Choosing moments to bound the energy of a C₁₄H₁₄ hydrocarbon with one hexagon in the Hubbard model

The molecule is C₁₄H₁₄, with the SMILES C=CC(C=C)=CC=Cc1ccccc1. Its 14 carbons, numbered in that order, have one π orbital each, and the 14 bonds are 1–2–3–4–5, 6–7–…–14, 3–6 and 9–14. The Hamiltonian is H = −t Σ hᵢⱼ + U Σ nᵢ↑nᵢ↓, where hᵢⱼ = Σσ (c†ᵢσ cⱼσ + h.c.) hops along a bond. Here t = 1 and U = 6, so energies are in units of t.

E₀ is the lowest energy of this finite lattice model with 14 π electrons. Which of 10 families of constraints raise a lower bound on it most?

Bounds are rounded outwards (lower ones down, upper ones up), and in the table of candidates, shares between 1.5% and 2% are rounded down. Unless stated otherwise, gaps and percentages come from the printed numbers.

The Hückel levels are ±2.170, ±2, ±1.481, ±1 (three times) and ±0.311, so 14 free electrons close a shell below a gap of 0.622, at a total of −17.92. With the interaction, the best determinant found, which breaks spin symmetry with |n↑ − n↓| up to 0.94, gives E₀ ≤ −4.522, and a matrix-product state of bond dimension 200 gives E₀ ≤ −5.970. Their difference, 1.448, serves as the correlation energy.

A ground state makes the matrix ⟨A†B⟩ positive semidefinite for A, B in any list of operators, and has ⟨A†(Σnᵢ − 14)⟩ = 0, so the least ⟨H⟩ under these conditions is a lower bound. The first list has 1, cᵢσ, nᵢ, nᵢ↑nᵢ↓, cᵢ↑cᵢ↓, the spins Sᵢ and their adjoints. Averaging over spin rotations, particle–hole conjugation and the four permutations of the atoms that preserve H leaves 241 unknown moments, and the bound is −17.925, which up to rounding is no better than dropping the interaction. No state has the optimal moments found. They make atom 2 empty, single and double with probabilities p₀ = 0.000, p₁ = 1.000 and p₂ = 0.000, for which Cauchy–Schwarz limits √(⟨h₁₂⟩² + ⟨h₂₃⟩²) to √(8p₁)(√p₀ + √p₂) = 0.00, yet they have √(1.771² + 0.883²) = 1.98.

At atom 3 the equations of motion are
  [c₃↑, H] = −c₂↑ − c₄↑ − c₆↑ + 6n₃↓c₃↑,
  [n₃↓c₃↑, H] = 6n₃↓c₃↑ − (n₃↓c₂↑ − S⁻₃c₂↓ + c†₂↓c₃↑c₃↓) − (n₃↓c₄↑ − S⁻₃c₄↓ + c†₄↓c₃↑c₃↓) − (n₃↓c₆↑ − S⁻₃c₆↓ + c†₆↓c₃↑c₃↓).
They suggest some of these 10 candidates, each taken together with adjoints, spin-rotated images and i ↔ j:
- Hubbard operators: nᵢ↓cᵢ↑ on the 14 atoms
- bond hops: c†ᵢσ cⱼσ′ on the 14 bonds
- bond pairs: cᵢσ cⱼσ′ on the 14 bonds
- spin-dressed electrons: Sᶻᵢcⱼ↑ + S⁻ᵢcⱼ↓ on the 14 bonds
- pair-dressed holes: c†ⱼ↓cᵢ↑cᵢ↓ on the 14 bonds
- exchange operators: Sᵢ·Sⱼ on the 14 bonds
- distant spin dressings: Sᶻᵢcₖ↑ + S⁻ᵢcₖ↓ on the 16 pairs i, k two bonds apart
- distant hops: c†ᵢσ cₖσ′ on the 16 pairs i, k two bonds apart
- three-site density matrices: ρ ⪰ 0 on the 16 connected triples
- stationarity conditions: ⟨[H, A†B]⟩ = 0, true of any eigenstate, for A and B of the form cᵢ↑ or nᵢ↓cᵢ↑

Each round tries every candidate left. The table gives the share of the remaining gap that it closes, and the best is kept. A row ends when its family is kept. We stop after six rounds. Figures for sets whose bounds aren't printed use unrounded values.

candidate | round 1 | round 2 | round 3 | round 4 | round 5 | round 6
Hubbard operators | 88%
bond hops | 87% | 3% | 15% | 1% | 2% | 2%
bond pairs | 64% | 0% | 0% | 0% | 1% | 0.2%
spin-dressed electrons | 0% | 53%
pair-dressed holes | 60% | 6% | 1% | 2% | 17%
exchange operators | 0% | 0% | 0% | 0% | 0% | 0%
distant spin dressings | 0% | 21% | 47%
distant hops | 0% | 0% | 27% | 0.1% | 0.1% | 0.1%
three-site density matrices | 87% | 34% | 38% | 3%
stationarity conditions | 0% | 0% | 0.4% | 0.4% | 1.9% | 1%

round | added | moments | largest block | seconds for the kept set | E₀ ≥ | gap/correlation energy
1 | Hubbard operators | 312 | 20 | 0.1 | −7.373 | 97%
2 | spin-dressed electrons | 553 | 38 | 0.4 | −6.633 | 46%
3 | distant spin dressings | 999 | 57 | 1.0 | −6.319 | 24%
4 | three-site density matrices | 1269 | 57 | 2.7 | −6.309 | 23%
5 | pair-dressed holes | 1720 | 75 | 4.8 | −6.252 | 19%
6 | bond hops | 1919 | 75 | 6.1 | −6.246 | 19%

The spin-dressed electrons work together with the Hubbard operators: they raise the bound by under 0.001 in round 1, but by 0.740 in round 2. Once the Hubbard operators are in, the gain from three-site density matrices falls from 10.400 to 0.470. Leaving one family out of the final set multiplies its gap by 1.99 (Hubbard operators), 1.82 (spin-dressed electrons), 1.27 (distant spin dressings), 1.20 (three-site density matrices), 1.21 (pair-dressed holes) and 1.02 (bond hops).

Here are some uncertified moments of the optima found, beside the symmetry-averaged trial state's. Spin correlations are left out where the energy needn't fix them yet.

moment | round 1 | round 2 | round 6 | trial state
⟨n₁↑n₁↓⟩ | 0.036 | 0.038 | 0.040 | 0.041
⟨n₂↑n₂↓⟩ | 0.061 | 0.061 | 0.060 | 0.059
⟨n₃↑n₃↓⟩ | 0.076 | 0.075 | 0.075 | 0.072
⟨n₆↑n₆↓⟩ | 0.056 | 0.059 | 0.061 | 0.058
⟨n₇↑n₇↓⟩ | 0.061 | 0.061 | 0.061 | 0.060
⟨h₁₂⟩ | 1.007 | 0.987 | 0.998 | 1.025
⟨h₂₃⟩ | 0.797 | 0.700 | 0.618 | 0.557
⟨h₃₆⟩ | 0.818 | 0.831 | 0.872 | 0.874
⟨h₆₇⟩ | 0.897 | 0.810 | 0.747 | 0.638
⟨h₇₈⟩ | 0.900 | 0.885 | 0.900 | 0.933
⟨S₁·S₂⟩ | – | −0.576 | −0.573 | −0.598
⟨S₂·S₃⟩ | – | −0.336 | −0.238 | −0.197
⟨S₃·S₆⟩ | – | −0.440 | −0.432 | −0.446
⟨S₆·S₇⟩ | – | −0.421 | −0.339 | −0.264

The mean occupations per one-electron orbital, each rounded on its own, are:

level | round 1 | round 2 | round 6 | trial state
−2.170 | 1.823 | 1.755 | 1.719 | 1.718
−2.000 | 1.800 | 1.735 | 1.702 | 1.688
−1.481 | 1.703 | 1.662 | 1.649 | 1.613
−1.000 | 1.555 | 1.550 | 1.554 | 1.522
−0.311 | 1.203 | 1.282 | 1.298 | 1.306
0.311 | 0.797 | 0.718 | 0.702 | 0.694
1.000 | 0.445 | 0.450 | 0.446 | 0.478
1.481 | 0.297 | 0.338 | 0.351 | 0.387
2.000 | 0.200 | 0.265 | 0.298 | 0.312
2.170 | 0.177 | 0.245 | 0.281 | 0.282

With the multipliers checked in interval arithmetic, the families kept give −6.246 ≤ E₀ ≤ −5.970. For other values of U, here is the bracket with the first list and Hubbard operators, and the share of it that one more family closes.

U | 1 | 2 | 4 | 8 | 16
E₀ ≤ | −14.695 | −12.008 | −8.192 | −4.640 | −2.412
E₀ ≥ | −14.888 | −12.590 | −9.406 | −6.002 | −3.340
bond hops | 0% | 2% | 3% | 3% | 1%
bond pairs | 0% | 0% | 0% | 0% | 0%
spin-dressed electrons | 53% | 55% | 53% | 54% | 57%
pair-dressed holes | 12% | 10% | 8% | 5% | 2%
exchange operators | 0% | 0% | 0% | 0% | 0%
distant spin dressings | 36% | 31% | 25% | 18% | 10%
distant hops | 0% | 0% | 0% | 0% | 0%
three-site density matrices | 14% | 20% | 26% | 40% | 54%
stationarity conditions | 0% | 0% | 0% | 0% | 0%